A particle in a polyiamond of 28 triangles

·· ·· ·· ▲A ·· ▲B ·· ·· ·· ··
·· ·· ▲C ▼D ▲E ▼F ▲G ▼H ▲I ··
·· ▲J ▼K ▲L ▼M ▲N ▼O ▲P ▼Q ▲R
▲S ▼T ▲U ▼V ▲W ▼X ▲Y ▼Z ▲a ▼b

These equilateral triangles of side 1 are joined along their common edges. Bound the lowest eigenvalue λ₁ of the continuum −∇² with hard walls. Then enclose the next levels.

Bounds are rounded outwards (lower ones down, upper ones up), and the tabulated levels μ are rounded down. Gaps and ratios come from the printed bounds.

The area is 7√3, so Faber–Krahn gives λ₁ ≥ 1.498. Along the three lattice directions, chord lengths ℓ are at most (5, 4, 4) in M; (4, 4, 4) in D, E and F; (5, 4, 3) in K, L, N, O, P, V, X, Y and Z. Each chord costs at least π²/ℓ², |∇ψ|² is 2/3 of the three squared derivatives' sum, and no triangle, listed or not, has a smaller Σ1/ℓ² than the first, so λ₁ ≥ (2π²/3)(1/25 + 1/16 + 1/16) ≥ 1.085.

Crouzeix–Raviart functions are linear on each triangle and match only at edge midpoints. Their lowest level μ obeys μu = 16u − 4s, where s sums u over the other edges of an edge's two triangles. By Collatz–Wielandt, the largest s/u for any positive u on the 34 inner edges bounds μ from below:

edge | u | s | s/u ≤
AD | 27 | 35 + 61 = 96 | 3.556
BF | 38 | 70 + 65 = 135 | 3.553
CD | 35 | 27 + 35 + 61 = 123 | 3.515
CK | 35 | 35 + 31 + 58 = 124 | 3.543
DE | 61 | 27 + 35 + 70 + 86 = 218 | 3.574
EF | 70 | 38 + 61 + 86 + 65 = 250 | 3.572
EM | 86 | 61 + 70 + 83 + 94 = 308 | 3.582
FG | 65 | 38 + 70 + 46 + 78 = 232 | 3.570
GH | 46 | 65 + 78 + 21 = 164 | 3.566
GO | 78 | 65 + 46 + 91 + 77 = 279 | 3.577
HI | 21 | 46 + 28 = 74 | 3.524
IQ | 28 | 21 + 52 + 26 = 99 | 3.536
JK | 31 | 35 + 16 + 58 = 109 | 3.517
JT | 16 | 31 + 9 + 16 = 56 | 3.500
KL | 58 | 35 + 31 + 83 + 59 = 208 | 3.587
LM | 83 | 86 + 58 + 59 + 94 = 297 | 3.579
LV | 59 | 58 + 83 + 32 + 38 = 211 | 3.577
MN | 94 | 86 + 83 + 91 + 77 = 337 | 3.586
NO | 91 | 78 + 94 + 77 + 77 = 326 | 3.583
NX | 77 | 94 + 91 + 45 + 45 = 275 | 3.572
OP | 77 | 78 + 91 + 52 + 55 = 276 | 3.585
PQ | 52 | 28 + 77 + 55 + 26 = 186 | 3.577
PZ | 55 | 77 + 52 + 36 + 29 = 194 | 3.528
QR | 26 | 28 + 52 + 11 = 91 | 3.500
Rb | 11 | 26 + 12 = 38 | 3.455
ST | 9 | 16 + 16 = 32 | 3.556
TU | 16 | 16 + 9 + 32 = 57 | 3.563
UV | 32 | 59 + 16 + 38 = 113 | 3.532
VW | 38 | 59 + 32 + 45 = 136 | 3.579
WX | 45 | 77 + 38 + 45 = 160 | 3.556
XY | 45 | 77 + 45 + 36 = 158 | 3.512
YZ | 36 | 55 + 45 + 29 = 129 | 3.584
Za | 29 | 55 + 36 + 12 = 103 | 3.552
ab | 12 | 11 + 29 = 40 | 3.334

So μ ≥ 16 − 4×104/29 = 48/29, from KL. Liu's bound 1/λ₁ ≤ 1/μ + (0.1893h)² allows for what such functions miss on triangles of side h. With h = 1 it gives λ₁ ≥ 1.562. From above, take a continuous piecewise linear ψ with these values on the lattice with h = 1/2, where dots lie on the wall:

                 ·       ·
               ·   ·   ·   ·
             ·   3   ·   4   ·   ·   ·
           ·   6  10  11  11   8   5   ·
         ·   7  13  17  18  16  12   7   ·
       ·   6  12  17  20  20  17  12   6   ·
     ·   4   9  13  16  17  16  13   8   3   ·
   ·   1   4   7   9  10  10   8   6   3   ·
 ·   ·   ·   ·   ·   ·   ·   ·   ·   ·   ·

With Σψ² = 5275 and Σψψ′ = 13945 over neighbouring pairs, λ₁ ≤ 32(15825 − 13945)/(15825 + 13945) ≤ 2.021. On finer meshes, the same two methods give:

h | edges | μ | lower | upper | gap/upper | time
1/2 | 152 | 1.842 | 1.812 | 2.012 | 9.9% | 20 ms
1/4 | 640 | 1.883 | 1.875 | 1.941 | 3.4% | 30 ms
1/8 | 2624 | 1.8984 | 1.896 | 1.920 | 1.3% | 80 ms
1/16 | 10624 | 1.90399 | 1.9034 | 1.9118 | 0.44% | 1.5 s (also bounding λ₂ to λ₉)

The finest mesh also proves λ₂ ≥ ρ = 3.58. For a normalized trial state u of energy Λ < ρ and a field σ with div σ = −Λu, let η² = ∫|σ − ∇u|². Lehmann–Goerisch gives 1/λ₁ ≤ 1/Λ + ρη²/(Λ²(ρ − Λ)).

degree | triangles | η² | lower | upper Λ | gap/upper | time
2 | 112 | 0.014 | 1.888 | 1.918 | 1.6% | 30 ms
4 | 112 | 0.00336 | 1.9025 | 1.9097 | 0.38% | 40 ms
2 | 160, graded | 0.00212 | 1.9049 | 1.9095 | 0.24% | 30 ms
4 | 208, graded | 1.6×10⁻⁵ | 1.907576 | 1.907611 | 0.0018% | 60 ms

With λ₆ ≥ 9.73 and five trial states of degree 4, the matrix form of the same bound gives:

level | Liu, h = 1/16 | lower | upper | upper over λ₁'s
2 | 3.585 | 3.58966 | 3.58969 | 1.88
3 | 5.585 | 5.60444 | 5.60473 | 2.94
4 | 6.415 | 6.42909 | 6.42924 | 3.37
5 | 7.645 | 7.66429 | 7.66457 | 4.02